Bose–Hubbard model on the Shastry–Sutherland lattice at filling 1/4

Each site of the infinite Shastry–Sutherland lattice (a square lattice with orthogonal diagonals in every second square) holds any number of bosons, n = b†b. A site has 4 square bonds and 1 diagonal bond.
H = −Σ_square K_ij − Σ_diagonal K_ij + Σ u_i, with K_ij = b_i†b_j + h.c. and u = (5/2)n(n − 1).
Bound e, the lowest energy per site at mean density ⟨n⟩ = 1/4.

Bounds and percentage ranges are rounded outwards (lower ends down, upper ends up). Gaps and other percentages come from the printed numbers.

Anderson's bound writes H as a sum of overlapping cluster Hamiltonians h, each at least its lowest level. A chemical potential handles the density: replacing u by v = u + 5n shifts e by 1.25. Each h conserves N = Σ n, so small N can be diagonalized (levels at or near the minimum are rounded down, to certified floors). For the tail of large N, h is bounded by a sum of one-site floors, since ±K_ij ≤ n_i + n_j.
A square bond has h = −K₁₂ + 0.2(v₁ + v₂). On |1, 1⟩, |2, 0⟩ (symmetrized) it is [2, −2; −2, 3]. For N = 0…2 the lowest levels are 0, −0.0001, 0.438. For whole n the floor is 0.5n² − 0.5n ≥ 0 on each end, so h ≥ 0 for all N.
A diagonal bond has the same h as a square bond.
So e ≥ −1.25 + 2 × (−0.0001) + 1/2 × (−0.0001) ≥ −1.251.

For the star of bonds around a site, let h be 0.51u + 2.25n at the centre, plus the mean of 0.39u + 1.71n − 2K over its 4 square neighbours, plus 0.1u + 0.43n − 0.5K for its diagonal neighbour. For N = 0…4 the lowest levels are 0, −0.1032, −0.1028, −0.011, 0.169, and none is below 0.436 from there to N = 7. For whole n the floor is 1.275n² − 1.525n ≥ 0.3n − 0.55 on the centre, 0.24375n² − 0.31625n ≥ 0.3n − 0.3725 on each of 4 tips and 0.25n² − 0.32n ≥ 0.3n − 0.37 on one tip, so h ≥ 0.3N − 2.41, which is at least −0.01 from N = 8 on. The stars add up to H with u replaced by u + 4.39n, so e ≥ −1.0975 − 0.1032 ≥ −1.201.

Trial states bound e from above. The best Gutzwiller product of one-site states that was found has probabilities P(0), P(1), … ≈ 0.765, 0.221, 0.014, <0.001, … with |⟨b⟩| = 0.49. From its unrounded amplitudes, on-site energy 0.0742 and hopping −1.217 give e ≤ −1.142. Products of clusters of 2 sites, holding all the diagonal bonds, give −1.144. Those of 3 sites, holding 1/3 of the square bonds and 2/3 of the diagonal bonds, give −1.145. Those of 4 sites, holding 1/2 of the square bonds and 1/2 of the diagonal bonds, give −1.146.

In the table, a cluster's bonds first have equal weights within a class, each with its share of its ends. Then each u, n and bond gets its own weight. The chemical potential is optimized for every entry. Sectors up to the listed N (lower for a row's smaller clusters) are certified one by one, on symmetric states, which hold the lowest level by Perron–Frobenius. A double star is a bond and every bond that touches it. A star's rim is the bonds among its tips. 'With all neighbours' adds every adjacent site, and all bonds among them. An asterisk means that the tail's floor is reached, so a higher N could do better. Reweighting the bonds with all neighbours stalled, so that entry repeats the equal weights' bound. Gaps from the reweighted bounds to −1.146 are relative to T = 1.22, the size of the hopping energy in the cluster product.
clusters | sites | N ≤ | states in the largest sector | e ≥ (equal) | e ≥ (reweighted) | gap | seconds
bonds | 2, 2 | 24 | 13 | −1.251 | −1.251 | 8.6% | 0.2
triangles | 3 | 4 | 9 | −1.251 | −1.251 | 8.6% | 0.05
4-rings + diagonal bonds | 4, 2 | 5 | 10 | −1.251 | −1.251 | 8.6% | 0.06
two triangles on one bond | 4 | 5 | 20 | −1.251 | −1.251 | 8.6% | 0.05
stars | 6 | 7 | 109 | −1.201 | −1.201 | 4.5% | 0.1
stars with their rims | 6 | 7 | 308 | −1.203 | −1.201 | 4.5% | 1
double stars | 9, 8 | 14 | 56537 | −1.194 | −1.187 | 3.4% | 26
bonds with all neighbours | 9, 8 | 14 | 319770 | −1.194 | −1.194 | 3.9% | 440
triangles with all neighbours | 11 | 11 | 177156 | −1.206* | −1.193* | 3.9% | 92

Once averaged over the lattice's symmetries, a state has the same ⟨n⟩, ⟨u⟩ and ⟨K⟩ throughout each class, and reweighting exploits that. The optimum of the equally weighted double stars has these uncertified averages (leaving out a cluster whose bonds' best weights are nearly 0, where any missing share lies):
part | averages | its best share of the class's u or K
α: 1 site of degree 5 | ⟨n⟩ = 0.25, ⟨u⟩ = 0.038 | 0.32
β: 1 site of degree 5 | ⟨n⟩ = 0.25, ⟨u⟩ = 0.038 | 0.32
γ: 3 sites of degree 1 | ⟨n⟩ = 0.22, ⟨u⟩ = 0.027 | 0.13
δ: 1 site of degree 2 | ⟨n⟩ = 0.25, ⟨u⟩ = 0.038 | 0.08
ε: 2 sites of degree 1 | ⟨n⟩ = 0.22, ⟨u⟩ = 0.027 | 0.09
ζ: 1 site of degree 1 | ⟨n⟩ = 0.23, ⟨u⟩ = 0.028 | 0.05
1 square bond α–β | ⟨K⟩ = 0.48 | 0.29
3 square bonds β–γ | ⟨K⟩ = 0.46 | 0.36
1 diagonal bond β–δ | ⟨K⟩ = 0.49 | 0.46
1 square bond α–δ | ⟨K⟩ = 0.49 | 0.10
2 square bonds α–ε | ⟨K⟩ = 0.47 | 0.24
1 diagonal bond α–ζ | ⟨K⟩ = 0.48 | 0.54
After reweighting, ⟨u⟩ = 0.043 on sites, ⟨K⟩ = 0.49 on square bonds and ⟨K⟩ = 0.49 on diagonal bonds. Leaving the weights of n, of u or of the bonds unoptimized gives −1.192, −1.192 or −1.192. With all weights free, also making equivalent sites agree on every P(n) up to n = 4 adds nothing visible. Thus −1.187 ≤ e ≤ −1.146, and the Gutzwiller bound is too high by 0.32% to 3.7% of T.

With the hopping scaled by s, using reweighted stars with their rims:
s | e ≥ | Gutzwiller e ≤ | its largest |⟨b⟩|
1/4 | −0.287 | −0.257 | 0.47
1/2 | −0.587 | −0.543 | 0.48
3/4 | −0.893 | −0.840 | 0.49
5/4 | −1.510 | −1.448 | 0.50
3/2 | −1.820 | −1.755 | 0.50
2 | −2.442 | −2.373 | 0.50
As e is concave in s, the true hopping energy at s = 1 is at least (−2.442 + 1.146)/1 = −1.296 and at most (−1.146 + 0.287)/0.75 < −1.145.